Barta's bound for the XXZ model on a 14-site fragment of the face-centred cubic lattice

For 14 spins 1/2, H = Σ (−SᵢˣSⱼˣ − SᵢʸSⱼʸ + 2 SᵢᶻSⱼᶻ) over 31 bonds: the path 1–2–…–14, 1–3, 1–4, 2–4, 3–5, 3–6, 4–6, 5–7, 5–8, 6–8, 7–9, 7–10, 8–10, 9–11, 9–12, 10–12, 11–13, 11–14, 12–14. Bound the lowest energy E with total Sᶻ = 0, and the step from E to the lowest energy with Sᶻ = 1.

Bounds are rounded outwards (lower ones down, upper ones up) unless marked “about”, and the stars' minima are rounded down. Errors and the step's range come from the printed bounds.

Every exchange element is −1/2, though the graph has odd loops, so E ≥ min Hψ/ψ for any ψ > 0 on the 3432 configurations with 7 spins down. If a counts antiparallel bonds, ψ = 1 has Hψ/ψ = 15.5 − 1.5a. As a is at most 23 and averages 31×2×7×7/(14×13) = 217/13, −19 ≤ E ≤ −9.538.

Take ψ = tᵃ with t = 1.3. Exchanging an antiparallel bond's spins adds −½t^(the change in a) to the diagonal energy. The worst configuration at each a:
a | configurations | down spins of the worst | Hψ/ψ
23 | 8 | {1,3,4,7,8,11,12} | −7.5 − ½(1 + 10t⁻² + 12t⁻⁴) ≥ −13.060
21 | 92 | {1,2,5,7,8,11,12} | −5.5 − ½(9 + 8t⁻² + 4t⁻⁴) ≥ −13.068
19 | 912 | {1,3,5,7,9,11,13} | −3.5 − ½(19) ≥ −13.000
17 | 1472 | {3,4,5,6,9,11,12} | −1.5 − ½(8t² + 9) ≥ −12.760
15 | 464 | {1,3,4,9,10,11,12} | 0.5 − ½(4t⁴ + 8t² + 1 + 2t⁻²) ≥ −13.064
13 | 328 | {1,2,7…11} | 2.5 − ½(6t⁴ + 6t² + 1) ≥ −11.639
11 | 112 | {1,7…12} | 4.5 − ½(4t⁴ + 6t² + 1) ≥ −6.783
9 | 32 | {3,5…10} | 6.5 − ½(6t⁴ + 2t² + 1) ≥ −4.259
7 | 8 | {1,3…8} | 8.5 − ½(4t⁴ + 2t² + 1) ≥ 0.597
5 | 4 | {1…7} | 10.5 − ½(4t⁴ + 1) ≥ 4.287
So E ≥ −13.068. Raising t worsens the row a = 15, and lowering it a = 21. Numerically, those values of a hold 0.72% and 18% of the true state's weight.

For comparison, a star of d bonds with Sᶻ = m has its lowest level at −Δ/4 − ½√((d+1)²/4 + (Δ² − 1)m²) if |m| ≤ (d − 1)/2, where Δ = 2 is the zz coupling. Its polarized states, at Δd/4, lie higher. H is half the sum of the stars of 3 and 5 bonds around every site, with the minima −0.5 − ½√(2² + 3×1²) and −0.5 − ½√(3² + 3×2²), so E ≥ ½(−4×1.823 − 10×2.792) = −17.606.

The eigenvector certifies −12.18791 ≤ E ≤ −12.18790. Barta's and Rayleigh's bounds, each optimized, with parameters counted after symmetry and errors relative to that upper end:
  tᵃ (1 parameter): −13.067 (7.2%) and −11.962 (1.9%)
  a factor per bond (7 parameters): −12.890 (5.8%) and −12.097 (0.75%)
  + pairs at distance 2 (10 parameters, 0.1 s): −12.737 (4.5%) and −12.175 (0.11%)
  + all pairs (12 parameters): −12.606 (3.4%) and −12.1794 (0.070%)
Rayleigh's best t is about 1.461, and at its unrounded value Barta's bound is about −18.1.

With 6 spins down, such functions give [−12.145, −11.793]. So by them alone the step lies between −12.145 + 12.1794 = 0.0344 and −11.793 + 12.606 = 0.813. That sector's eigenvector certifies [−11.80717, −11.80716], and the two eigenvectors narrow the difference to [0.38073, 0.38075].